# A lower bound from sets of anticommuting Pauli strings: one B–H σ bond and one B–N π bond of aminoborane

Aminoborane (BH₄N, SMILES BN). Bond lengths in Å: B–N 1.38; B–H4 1.17. We keep 4 electrons in 4 localized RHF/cc-pVDZ orbitals, and freeze the other 12. Filled in the mean field: 1 = σ(B–H4), 2 = π(B–N). Empty: 3 = π*(B–N), 4 = σ*(B–H4). Only the repulsion integrals that round to at least 30 millihartree in size are kept, and the mean field of the others is included in h.

H = Σ h_pq E_pq + ½ Σ (pq|rs) (E_pq E_rs − δ_qr E_ps), where E_pq = a†_p↑ a_q↑ + a†_p↓ a_q↓. It is defined by these rounded integrals, in units of 10 millihartree, with h_pq = h_qp and (pq|rs) = (qp|rs) = (rs|pq). Any others are zero.
h11 = −174, h22 = −155, h33 = −121, h44 = −92, h14 = −3, h23 = 1
(11|11) = 64, (11|22) = 27, (11|33) = 39, (11|44) = 59, (22|22) = 57, (22|33) = 39, (22|44) = 29, (33|33) = 46, (33|44) = 41, (44|44) = 59
(13|13) = 3, (14|14) = 13, (23|23) = 8, (34|34) = 3
(11|14) = −5, (11|23) = 5, (22|14) = 4, (22|23) = −11, (33|14) = 7, (44|14) = −4, (44|23) = 5
(13|34) = 3

Proved bounds are rounded outwards, and the gaps between them come from the printed numbers. Means, estimates and other approximate numbers below are rounded one at a time, so a list of them can miss its exact total in the last digit, and one that shows as zero may just be small. The bounds and gains that are used to compare choices come from unrounded coefficients, so a proof with rounded ones can differ from them. Choices that are combined are tuned again together, so their gains do not simply add.

The aim is to bound the lowest energy E with two up and two down electrons from below, mainly by using which terms of H anticommute.

## Pauli strings

Give each spin orbital a qubit, and write a string as its 4 up qubits, a dot and its 4 down qubits. The Jordan–Wigner mapping turns an occupation into (1 − Z)/2, and a hop a†_p a_q + a†_q a_p into (XZ…ZX + YZ…ZY)/2, running from p to q. With fixed numbers of up and down electrons, exchanging X and Y in a half that has an even number of each, as all of ours do, leaves a string's mean unchanged, and so does exchanging the two halves, in a ground state that is even or odd under reversing all spins. So we may add up the coefficients of such equivalent strings, and later use whichever of them is convenient. Then E is the mean, in that ground state, of
−265 + 25 ZIII·IIII + 35.5 IZII·IIII − 14 IIZI·IIII − 58.5 IIIZ·IIII + 13.5 ZZII·IIII + 18 ZIZI·IIII + 23 ZIIZ·IIII + 16 ZIII·ZIII + 13.5 ZIII·IZII + 19.5 ZIII·IIZI + 29.5 ZIII·IIIZ + 15.5 IZZI·IIII + 14.5 IZIZ·IIII + 14.25 IZII·IZII + 19.5 IZII·IIZI + 14.5 IZII·IIIZ + 19 IIZZ·IIII + 11.5 IIZI·IIZI + 20.5 IIZI·IIIZ + 14.75 IIIZ·IIIZ − 4 XZIX·IIII − 4 XIZX·IIII + 4 XZZX·IIII + 5 XZZX·ZIII − 4 XZZX·IZII − 7 XZZX·IIZI + 4 XZZX·IIIZ + 11 IXXI·IIII − 5 ZXXI·IIII − 5 IXXZ·IIII − 5 IXXI·ZIII + 11 IXXI·IZII − 5 IXXI·IIIZ + 3 XZXI·XZXI + 6 XZXI·IIXX + 13 XZZX·XZZX + 8 IXXI·IXXI + 3 IIXX·IIXX

Each string P has P² = 1, so 1 ± P = (1 ± P)²/2 is a square. Bounding every string by itself gives E ≥ −265 − 517 = −782.

## A trial state

H is small enough to diagonalize numerically, so we use the ground state and its energy to choose a short trial state, allowing up to nine configurations and 36 determinants in all. For an upper bound, mix these configurations, where |2200⟩ means a†_1↑ a†_1↓ a†_2↑ a†_2↓ acting on the vacuum, and so on:
φ1 = |2200⟩
φ2 = |0202⟩
φ3 = |2020⟩
The determinant |2200⟩ has the energy −2·174 − 2·155 + 64 + 57 + 4·27 = −429. By the Slater–Condon rules, the lower triangle of ⟨φi|H + 429|φj⟩ is
φ1: 0
φ2: 13, 167
φ3: 8, 0, 99
Take ψ = 50 φ1 − 4 φ2 − 4 φ3. Then ⟨ψ|H + 429|ψ⟩ = −4144 and ⟨ψ|ψ⟩ = 2532, so E ≤ −429 − 4144/2532 ≤ −430.63.

## Using the numbers of electrons

A term c P wastes |c| + c ⟨P⟩, which we work out, like the later slacks and sums of squares, from unrounded means. In ψ, the strings with only Z waste about 247.7, because they can't all take their best signs at once, and the others waste 103.7. But the numbers of electrons are fixed, so
M↑ = ZIII·IIII + IZII·IIII + IIZI·IIII + IIIZ·IIII
is zero. So we can add ½ (M B + B M) for any B, which is the product M B without the pairs of strings that anticommute. Each string in B adds its coefficient to all its products with a single Z, so it can reduce several of them at once. We can also subtract a product (1 ± P)(1 ± P′) of commuting strings, which is a square, and wastes little if one factor nearly vanishes in ψ. We let B have a constant, each single Z and each hop with a nonzero (pq|rr), and allow every product in which P and P′ are single Z, or are ZZ that share a Z. We expect good multiples to cancel the strings whose signs are wrong for ψ, and to leave large ones with the right sign, as the next step will need those. To find the multiples, we don't use ψ, but look ahead, and tune them for a high bound together with sets of anticommuting strings of any size, with a small penalty on the products. We keep those multiples throughout, though others may suit single strings or pairs better. With multiples that were tuned numerically, together with anticommuting sets, adding
M↑ (−14.75 − 8 ZIII·IIII − 5.5 IZII·IIII − 10 IIZI·IIII − 9 IIIZ·IIII − 14.75 IIII·ZIII − 8 IIII·IZII − 11.5 IIII·IIZI − 14.75 IIII·IIIZ + 4 XZZX·IIII + 5 IXXI·IIII + 4 IIII·XZZX)
and subtracting
1.25(1 + ZIII·IIII)(1 + IIII·ZIII) + 6.75(1 + ZIII·IIII)(1 − IIII·IIZI) + 6.25(1 + IZII·IIII)(1 + IIII·IZII) + 8.25(1 + IZII·IIII)(1 − IIII·IIIZ)
leaves the constant −320 and these strings.

| string | coefficient | mean in ψ |
| --- | --- | --- |
| ZIII·IIII | 1 | −0.99 |
| IIZI·IIII | −22 | 0.99 |
| IIIZ·IIII | −65 | 0.99 |
| ZIIZ·IIII | 6 | −1.00 |
| ZIII·IZII | −9.25 | 0.97 |
| IIZI·IIIZ | −5.75 | 0.97 |
| XZZX·IIII | 4 | 0.00 |
| XZZX·ZIII | 9 | 0.00 |
| XZZX·IIZI | −3 | 0.00 |
| XZZX·IIIZ | 8 | 0.00 |
| IXXI·IIII | 11 | 0.00 |
| IXXI·ZIII | −5 | 0.00 |
| IXXI·IZII | 11 | 0.00 |
| IXXI·IIIZ | −5 | 0.00 |
| XZXI·XZXI | 3 | 0.00 |
| XZXI·IIXX | 6 | 0.00 |
| XZZX·XZZX | 13 | −0.16 |
| IXXI·IXXI | 8 | −0.16 |
| IIXX·IIXX | 3 | 0.00 |

The products waste about 0.2. Now the strings with only Z waste about 1.5 and the others 85.7, and bounding each by itself gives E ≥ −320 − 198 = −518.

## Pairs of anticommuting strings

Two strings anticommute when the number of places at which they have different letters, neither of them I, is odd. If all the strings in A = Σ c P anticommute with each other, their cross terms cancel and A² = Σ c². So for any r ≥ √(Σ c²), r + A ≥ (r + A)²/2r ≥ 0, and the whole set costs r in place of Σ |c|. We take r to be that root, rounded up. A small term x that joins a large term z then adds only about x²/2z. So we expect a string whose mean is small to do best with a partner that is large and already has the right sign. A large string can be divided among several sets, and it is best divided in proportion to the sizes of its partners.

Searching numerically through the 104 inequivalent pairs for the best bound, and then dropping any that add little, gives these.

| set | r | slack in ψ |
| --- | --- | --- |
| −5.7 IIIZ·IIII + 4 XZZX·IIII | 6.97 | 1.34 |
| −12.7 IIIZ·IIII + 9 XZZX·ZIII | 15.57 | 3.03 |
| −4.2 IIIZ·IIII − 3 XZZX·IIZI | 5.17 | 1.02 |
| −11.3 IIIZ·IIII + 8 XZZX·IIIZ | 13.85 | 2.69 |
| −13.5 IIZI·IIII + 11 IXXI·IIII | 17.42 | 4.09 |
| −8.5 IIZI·IIII + 6.9 IXXI·IZII | 10.95 | 2.56 |
| −5.75 IIZI·IIIZ − 5 IXXI·IIIZ | 7.62 | 2.02 |
| −5 IXXI·ZIII + 4.1 IZII·IXXI | 6.47 | 6.47 |
| 6 ZIIZ·IIII + 3 XZXI·XZXI | 6.71 | 0.71 |
| −18.4 IIIZ·IIII + 13 XZZX·XZZX | 22.53 | 2.31 |
| −9.25 ZIII·IZII + 8 IXXI·IXXI | 12.23 | 1.95 |
| −8.5 IIIZ·IIII + 6 IIXX·XZXI | 10.41 | 2.02 |
| −4.2 IIIZ·IIII + 3 IIXX·IIYY | 5.17 | 1.02 |

That leaves, outside any set,
ZIII·IIII
whose sizes add up to 1, with a slack of about 0.01 in ψ.
Hence E ≥ −320 − 6.97 − 15.57 − 5.17 − 13.85 − 17.42 − 10.95 − 7.62 − 6.47 − 6.71 − 22.53 − 12.23 − 10.41 − 5.17 − 1 = −462.07.

## Larger sets

The same square shows that the means of anticommuting strings obey the uncertainty relation Σ ⟨P⟩² ≤ 1. The bound above, with its best shares, would be reached if each string had the mean −c/r of its set, or ±1 outside any set. A larger set can help only if those means break the relation. Repeat the numerical search, with sets of any size. Its result includes eight larger sets. The table has the three with the largest r, and for comparison four random sets, cut to their three largest strings. The last column is what each would add alone to the pairs' bound (computed, not proved).

| source | strings | means that reach the bound | their sum of squares | the same sum in ψ | gain |
| --- | --- | --- | --- | --- | --- |
| the search | IIIZ·IIII, XZZX·ZIII, XZZX·XZZX, IIYY·XZXI, IIXX·IIYY | 0.82, −0.58, −0.58, −0.58, −0.58 | 2.00 | 1.00 | 7.1 |
| the search | IIIZ·IIII, XZZX·IIIZ, XZZX·XZZX, IIXX·YZYI, IIYY·IIXX | 0.82, −0.58, −0.58, −0.58, −0.58 | 2.00 | 1.00 | 6.9 |
| the search | IIZI·IIII, IXXI·IIII, XZXI·XZXI, XZXI·IIYY, IIYY·YZYI, IIYY·IIXX | 0.78, −0.63, −0.45, −0.58, −0.58, −0.58 | 2.20 | 0.97 | 4.6 |
| random | IIZI·IIII, IXXI·ZIII, XZXI·IIXX | 0.78, 0.78, −0.58 | 1.54 | 0.97 | 1.2 |
| random | ZIIZ·IIII, XZXI·IIYY, IIYY·YZYI | −0.89, −0.58, −0.58 | 1.47 | 1.00 | 0.6 |
| random | XZZX·IIII, ZIII·IXXI, IIXX·XZXI | −0.58, 0.78, −0.58 | 1.27 | 0.00 | 0.5 |
| random | XZZX·ZIII, XZXI·IIXX, IIYY·XZXI | −0.58, −0.58, −0.58 | 1.00 | 0.00 | 0.0 |

In full, that search gives these sets.

| set | r | slack in ψ |
| --- | --- | --- |
| −9.25 ZIII·IZII − 3 XZZX·IIZI + 6.1 IZII·IXXI + 0.7 YZYI·XZXI + 0.5 YZYI·IIYY + 4.4 IXXI·IXXI | 12.33 | 2.62 |
| −7.8 IIZI·IIII + 4.9 IXXI·IZII + 0.6 XZXI·XZXI + 0.4 XZXI·IIYY + 3.6 IXXI·IYYI | 9.92 | 1.65 |
| −2.9 IIZI·IIIZ − 5 IXXI·ZIII + 1.5 IIIZ·XZZX + 0.3 YZYI·XZXI + 1.2 XZZX·XZZX + 0.3 IIXX·YZYI | 6.11 | 3.09 |
| −2.85 IIZI·IIIZ − 5 IXXI·IIIZ + 1.5 IIIZ·XZZX + 0.3 XZXI·XZXI + 1.2 XZZX·YZZY + 0.3 IIYY·YZYI | 6.09 | 3.12 |
| −12.1 IIIZ·IIII + 4 XZZX·IIII + 0.5 IIXX·XZXI + 0.4 IIXX·IIYY | 12.77 | 0.82 |
| −34.1 IIIZ·IIII + 9 XZZX·ZIII + 6.8 XZZX·XZZX + 1.5 IIYY·XZXI + 1.3 IIXX·IIYY | 35.98 | 1.24 |
| −18.8 IIIZ·IIII + 5 XZZX·IIIZ + 3.8 XZZX·XZZX + 0.9 IIXX·YZYI + 0.7 IIYY·IIXX | 19.86 | 0.70 |
| −14.2 IIZI·IIII + 11 IXXI·IIII + 1.1 XZXI·XZXI + 0.8 XZXI·IIYY + 0.8 IIYY·YZYI + 0.6 IIYY·IIXX | 18.05 | 4.03 |

That leaves, outside any set,
ZIII·IIII + 6 ZIIZ·IIII
whose sizes add up to 7, with a slack of about 0.01 in ψ.
Hence E ≥ −320 − 12.33 − 9.92 − 6.11 − 6.09 − 12.77 − 35.98 − 19.86 − 18.05 − 7 = −448.11.

## Result

So −448.11 ≤ E ≤ −430.63 is proved for this Hamiltonian. The window is 17.48 wide (about 175 millihartree). Diagonalizing in floating point gives E ≈ −430.75, which isn't part of the proof.